Delsarte–Yudin bounds for 22 axes on ℝP³ with the Riesz repulsion 1/r⁶

N = 22 undirected axes in ℝ⁴ act as classical particles. Two at an angle θ have the distance r = sin θ. (As unit quaternions they are orientations of a rigid body, and θ is half the rotation angle.) The energy E sums 1/r⁶ over all 231 pairs, and E₀ is its minimum.

Bounds are rounded outwards (lower ones down, upper ones up). Gaps come from the printed bounds.

With t = cos²θ, a pair has f(t) = 1/(1 − t)³. The zonal polynomials of ℝP³ are P₁ = (4t − 1)/3, P₂ = (16t² − 12t + 1)/5, P₃ = (64t³ − 80t² + 24t − 1)/7, P₄ = (256t⁴ − 448t³ + 240t² − 40t + 1)/9, … By the addition theorem, each structure factor S_k = 1 + (1/11) Σ_pairs P_k(t) is a sum of squares. For h = Σ c_k P_k,
E = 242 c₀ − 11 h(1) + Σ_pairs (f − h) + 11 Σ_(k≥1) c_k S_k,
so E₀ ≥ 242 c₀ − 11 h(1) if h ≤ f and c₁, c₂, … ≥ 0.

Where should h touch f? The uniform moments are ⟨t^j⟩ = 1/4, 1/8, 5/64, 7/128, … If S₁ to S_m vanished, a particle's 21 partners would have Σ t^j = 22⟨t^j⟩ − 1 = 9/2, 7/4, 23/32, 13/64, … up to j = m. Rule m, the Gauss or Radau quadrature for these sums, puts w partners at each root t of a polynomial. As f's derivatives are nonnegative, its Hermite interpolant there is an h ≤ f. Each has c_k ≥ 0, and proves E₀ ≥ 11 Σ w f. The last column is the rule's own 1 + Σ w P_(m+1)(t), which no real configuration can make negative. All entries are calculated from the unrounded t and w.
m | polynomial | t (w) | f(t) | lower bound | S_(m+1)
1 | 14t − 3 | 3/14 (21) | 2.062 | 476 | −2.5
2 | t(18t − 7) | 0 (9.43), 7/18 (11.57) | 1.000, 4.382 | 661.4 | −0.35
3 | 96t² − 42t + 1 | 0.025 (10.74), 0.412 (10.26) | 1.080, 4.925 | 683.2 | 2.6
At m = 4, the rule has a root outside (0, 1). Rule 3 has S₅ = 0.96, S₆ = −0.37, S₇ = 2.0, S₈ = 1.0, S₉ = 1.0.

For an explicit h of degree 3, round the nodes to 0.05, 0.05, 0.4, 0.4 (doubled where h is tangent). Calculated unrounded and shown to 3 decimals, f's divided differences are
order 0: 1.166, 1.166, 4.63, 4.63
order 1: 3.683, 9.895, 23.148
order 2: 17.748, 37.866
order 3: 57.479
h = 1.166 + 3.683(t − 0.05) + 17.748(t − 0.05)² + 57.479(t − 0.05)²(t − 0.4)
= 0.969 + 4.351t − 10.991t² + 57.479t³
= 5.174 + 21.33 P₁ + 19.018 P₂ + 6.287 P₃.
Here f − h = (t − 0.05)²(t − 0.4)² f⁽⁴⁾(ξ)/24 ≥ 0, h(1) = 51.81 and E₀ ≥ 682.

Rule 3 violates S₆ ≥ 0. Linear programs go further, with h ≤ f proved in interval arithmetic.
degree | k > 3 held at S_k ≈ 0 | nearest shells t (w) with w ≥ 0.01, uncertified | lower bound | next S_k ≤ −0.002 (k ≤ 16) | seconds
6 | 6 | 0 (5.27), 0.057 (5.65), 0.414 (10.08) | 684.42 | – | 0.05

The best of 1000 numerical descents has, numerically, 6 kinds of site (6 + 6 + 3 + 3 + 2 + 2), with t from 0 to 0.500. Its verified energy gives 684.42 ≤ E₀ ≤ 693.38. Relative to the upper bound, the gap is 31% at degree 1, 4.6% at 2, 1.5% at 3 and 1.3% at 6.

Of the remaining gap of 8.96, Σ (f − h) supplies 46.1% (all shares are uncertified, and from unrounded values). Here the trial's pairs are assigned to the relaxed optimum's nearest shell in t:
r | partners, relaxed | partners, trial | share of gap
0.765 | 10.1 | 10.18 | 40.5%
0.971 | 5.65 | 3 | 4.9%
1.000 | 5.27 | 7.82 | 0.7%
The S_k supply 53.9%. Forbidding P_k at degree 6 adds the last column to the relative gap. A 0 means zero within the solvers' tolerance.
k | c_k | relaxed S_k | trial S_k | share of gap | loss
1 | 22.5 | 0 | 0.00062 | 1.7% | 62%
2 | 20.5 | 0 | 0.0018 | 4.6% | 29%
3 | 7.08 | 0 | 0.040 | 35.1% | 2.5%
4 | 0 | 2.7 | 2.7 | 0% | 0
5 | 0 | 0.80 | 0.64 | 0% | 0
6 | 0.321 | 0 | 0.32 | 12.5% | 0.17%

No slack term can exceed the gap, so a ground state has every r ≥ 0.58 (by interval bounds on the last f − h; the trial's least is 0.707) and S₁ ≤ 8.96/(11c₁) ≤ 0.037.